Ising model on the centred rectangular lattice: how to share the energy among clusters

The infinite centred rectangular lattice consists of the integer points (x, y) with x + y even, with metric R² = x² + 2y². Each site has a spin σ = ±1, and H = Σ J σᵢσⱼ − Σ h σᵢ, counting each pair once, with couplings labelled by symmetry class.

class | R² | example | pairs per site
1 | 3 | (0,0) to (1,1) | 2
2 | 4 | (0,0) to (2,0) | 1
4 | 11 | (0,0) to (3,1) | 2

Bound the ground-state energy per site, E₀, for (J₁, J₂, J₄, h) = (5, 4, 1, 25), (8, 3, 1, 30) and (6, −1, −5, 11).

With spatial averages M = ⟨σ⟩ and C = ⟨σᵢσⱼ⟩, the energy per site is E = 2J₁C₁ + J₂C₂ + 2J₄C₄ − hM. If a cluster's energy ε averages to E over its symmetry images, then E₀ ≥ min ε. Equal shares divide each coefficient by the number of such terms in the cluster. Optimized shares, from a linear program, move weight between terms that are congruent under the lattice's symmetries. Consistent marginals also allow differences of congruent products that are not in H, which average to zero too. Every bound is checked exactly on all states. The clusters need not be nested, and a site's letter also stands for its value.

sites | cluster | terms in M, C₁, C₂, C₄ | states up to symmetry
4 | a (0,0), b (2,0), c (−1,1), d (1,1) | 4, 3, 2, 1 | 10
6 | a (1,−1), b (−2,0), c (0,0), d (2,0), e (4,0), f (1,1) | 6, 4, 3, 4 | 30
7 | a (0,0), b (2,0), c (−1,1), d (1,1), e (3,1), f (0,2), g (2,2) | 7, 8, 4, 4 | 48
10 | a (−2,0), b (0,0), c (2,0), d (−3,1), e (−1,1), f (1,1), g (3,1), k (−2,2), l (0,2), m (2,2) | 10, 12, 7, 8 | 312
12 | a (−1,−1), b (1,−1), c (3,−1), d (−4,0), e (−2,0), f (0,0), g (2,0), k (4,0), l (6,0), m (−1,1), o (1,1), p (3,1) | 12, 12, 9, 12 | 1200

The 4-site cluster can be checked by hand. The table below lists its states up to symmetry, with their sums of the terms in M, C₁, C₂, C₄, and their energies.
For (5, 4, 1, 25), equal shares for (M, C₁, C₂, C₄) are (−25/4, 10/3, 2, 2), which gives ε₁ ≥ −83/6. Adding −(2/3)(a + d) + (2/3)(b + c), which averages to 0, gives ε₁′ ≥ −25/2.
For (8, 3, 1, 30), equal shares are (−15/2, 16/3, 3/2, 2), which gives ε₂ ≥ −55/3. Adding −(5/3)(a + d) + (5/3)(b + c), which averages to 0, gives ε₂′ ≥ −15.
For (6, −1, −5, 11), equal shares are (−11/4, 4, −1/2, −10), which gives ε₃ ≥ −39/2. Adding −(13/12)(a + d) + (13/12)(b + c), which averages to 0, gives ε₃′ ≥ −52/3.

abcd | sums of its terms | 12ε₁ | 6ε₁′ | 6ε₂ | 3ε₂′ | 4ε₃ | 3ε₃′
++++ | 4, 3, 2, 1 | −108 | −54 | −54 | −27 | −40 | −30
+++− | 2, −1, 0, 1 | −166 | −75 | −110 | −45 | −78 | −52
++−+ | 2, 1, 0, −1 | −134 | −75 | −70 | −45 | 34 | 19
++−− | 0, −3, 2, −1 | −96 | −48 | −90 | −45 | −12 | −9
+−+− | 0, 1, −2, −1 | −32 | −16 | 2 | 1 | 60 | 45
+−−+ | 0, −1, −2, 1 | −64 | −48 | −38 | −39 | −52 | −52
+−−− | −2, −1, 0, 1 | 134 | 59 | 70 | 25 | −34 | −32
−++− | 0, −1, −2, 1 | −64 | −16 | −38 | 1 | −52 | −26
−+−− | −2, 1, 0, −1 | 166 | 91 | 110 | 65 | 78 | 65
−−−− | −4, 3, 2, 1 | 492 | 246 | 306 | 153 | 48 | 36

For (5, 4, 1, 25), take σ = −1 only at (0,0), with periods (2,2), (2,−2) (4-site cell). Its moments (M, C₁, C₂, C₄) are (1/2, 0, 0, 0), so E₀ ≤ −25/2. The table gives a lowest state of each cluster under equal shares, and its lower bounds. Gaps, in brackets, are relative to the ordering energy (a uniformly random configuration’s energy minus this one’s), 25/2. Consistent marginals gain nothing over optimized shares on these clusters.

sites | lowest state | equal | optimized
4 | +++− | −83/6 (11%) | −25/2
6 | ++−−++ | −53/3 (41%) | −41/3 (9.3%)
7 | +++−+++ | −111/7 (27%) | −25/2
10 | ++++−−++++ | −349/21 (33%) | −25/2
12 | +++++−−+++++ | −154/9 (37%) | −25/2

So E₀ = −25/2. On 4 sites equal shares pick +++−, which, averaged over the cluster's symmetries, gives ⟨b⟩ = 1 but ⟨a⟩ = 0, although these are congruent.

For (8, 3, 1, 30), take σ = −1 only where x ≡ 0 mod 2 (2-site cell). Its moments are (0, −1, 1, −1), so E₀ ≤ −15. Gaps, in brackets, are relative to the ordering energy, 15. Consistent marginals gain nothing over optimized shares on these clusters.

sites | lowest state | equal | optimized
4 | +++− | −55/3 (22%) | −15
6 | ++−−++ | −25 (67%) | −17 (13%)
7 | +++−+++ | −136/7 (30%) | −15
10 | ++++−−++++ | −463/21 (47%) | −15
12 | ++++−−−−++++ | −25 (67%) | −15

So E₀ = −15.

For (6, −1, −5, 11), take σ = −1 only where x ≡ 0 mod 3 (3-site cell). Its moments are (1/3, −1/3, −1/3, 1), so E₀ ≤ −52/3. Gaps, in brackets, are relative to the ordering energy, 52/3. Consistent marginals gain nothing over optimized shares on these clusters.

sites | lowest state | equal | optimized
4 | +++− | −39/2 (13%) | −52/3
6 | ++−−++ | −76/3 (46%) | −52/3
7 | +++−+++ | −125/7 (3.0%) | −52/3
10 | ++−+−++++− | −639/35 (5.3%) | −52/3
12 | ++−++−++−++− | −158/9 (1.3%) | −52/3

So E₀ = −52/3.

The linear programs for the two largest clusters took 0.1 s on 10 sites and 1 s on 12 sites.